Consistent marginals for the spin-(5/2, ½) Ising chain with single-ion anisotropy, a field along z and a field along x

Each cell n ∈ ℤ has spins aₙ and bₙ of lengths 5/2 and ½ (ħ = 1), and

H = Σₙ [−aˣₙbˣₙ − bˣₙaˣₙ₊₁ − (aᶻₙ)² − aᶻₙ − bᶻₙ − 0.5 (aˣₙ + bˣₙ)].

Bound the ground-state energy per cell, e, by requiring a cluster's density matrix to look translation invariant.

Gaps and percentages come from the printed, rounded numbers, unless stated otherwise.

On the consecutive sites a₁, b₁, a₂, b₂ (written a₁…b₂), sharing each term equally among its copies gives

K = −(1/2) [aˣ₁bˣ₁ + aˣ₂bˣ₂ + (aᶻ₁)² + (aᶻ₂)² + aᶻ₁ + aᶻ₂ + bᶻ₁ + bᶻ₂] − bˣ₁aˣ₂ − (1/4) (aˣ₁ + aˣ₂ + bˣ₁ + bˣ₂),

whose translates add up to H. The lowest of the 144 levels of K is −9.769812. So e ≥ −9.76982 (bounds are verified and rounded outwards). Averaged over translations, the true state has the same reduced density matrix (marginal) on a₁b₁ and a₂b₂, and minimizing ⟨K⟩ under that condition raises the bound to −9.70819. To see what matters, each row below requires one more operator to have the same mean on all its copies in the cluster. Each was picked for its gain and simplicity, from up to 13 tried at that step.

operator | copies' means in the previous optimal density matrix | e ≥ | part of the full gain so far | lost if only this row is dropped (from unrounded values)
(aᶻₙ)² | 6.07, 5.60 | −9.72459 | 73% | 14%
bᶻₙ | 0.24, 0.35 | −9.71678 | 86% | 4%
bˣₙ | 0.398, 0.407 | −9.71330 | 92% | 4%
aˣₙ | 0.667, 0.648 | −9.71101 | 95% | 7%
aˣₙbˣₙ | 0.312, 0.295 | −9.70893 | 99% | 3%

The multipliers of these conditions add terms that cancel between translates. Rounded, they give the certificate

K′ = −0.3 aˣ₁bˣ₁ − 0.7 aˣ₂bˣ₂ − bˣ₁aˣ₂ + 0.1 (aᶻ₁)² − 1.1 (aᶻ₂)² − 0.5 aᶻ₁ − 0.5 aᶻ₂ − bᶻ₁ + 0.1 aˣ₁ − 0.6 aˣ₂ − 0.85 bˣ₁ + 0.35 bˣ₂.

The lowest of the 144 levels of K′ is −9.70995. So e ≥ −9.70995. The last row's −9.70893 uses the multipliers before rounding, and the full −9.70819 uses all the conditions, in separate certificates.

Matrix-product states of bond dimension χ give e ≤ −9.707622 (χ = 2) and −9.707623 (χ = 4 to 32). The best product state found has −9.683608, so the correlation energy is about 0.024015. The table's three lower bounds impose no condition, equal means for the terms of H, and equal marginals. The gap from the third to −9.707623 is given relative to the correlation energy.

best cluster tried of each length | states | no condition | terms of H | marginals | gap | time
b₁a₂b₂ | 24 | −9.7128 | −9.7128 | −9.7128 | 22% | 0.4 s
a₁…b₂ | 144 | −9.76982 | −9.70834 | −9.70819 | 2.4% | 0.3 s
b₁…b₃ | 288 | −9.7151 | −9.70773 | −9.707690 | 0.28% | 2 s

Hence −9.707690 ≤ e ≤ −9.707623. The lower bound comes from the marginals on b₁…b₃, by a separate certificate that is not printed. On b₁…b₃, operators outside H close 37% of the gap left at −9.70773.

uncertified mean | optimum on 4 spins | on 5 | trial state
aˣₙbˣₙ | 0.305 | 0.304 | 0.304
bˣₙaˣₙ₊₁ | 0.305 | 0.304 | 0.304
(aᶻₙ)² | 5.883 | 5.883 | 5.883
aᶻₙ | 2.405 | 2.405 | 2.405
bᶻₙ | 0.274 | 0.273 | 0.273
aˣₙ | 0.661 | 0.663 | 0.663
bˣₙ | 0.412 | 0.413 | 0.413

The optimum has entropy under 0.01 bits on a₁…b₂ but 0.05 on a₁b₁, a drop that no translation-invariant state can have. On b₁…b₃ the drop is 0.048 bits.

With coefficient g on O = aˣₙ + bˣₙ, equal marginals within b₁…b₃ and freshly optimized trial states with χ ≤ 16 give:

g | e ≥ | e ≤ | product state | gap | ⟨O⟩ at the optimum | in the trial state
−0.25 | −9.47352 | −9.47308 | −9.42570 | 0.93% | 0.763 | 0.766
−0.5 | −9.707690 | −9.707623 | −9.683608 | 0.28% | 1.076 | 1.076
−0.75 | −10.002358 | −10.002343 | −9.988260 | 0.11% | 1.272 | 1.272
−1 | −10.340793 | −10.340788 | −10.331785 | 0.056% | 1.432 | 1.432
−1.5 | −11.128109 | −11.128107 | −11.123817 | 0.047% | 1.712 | 1.712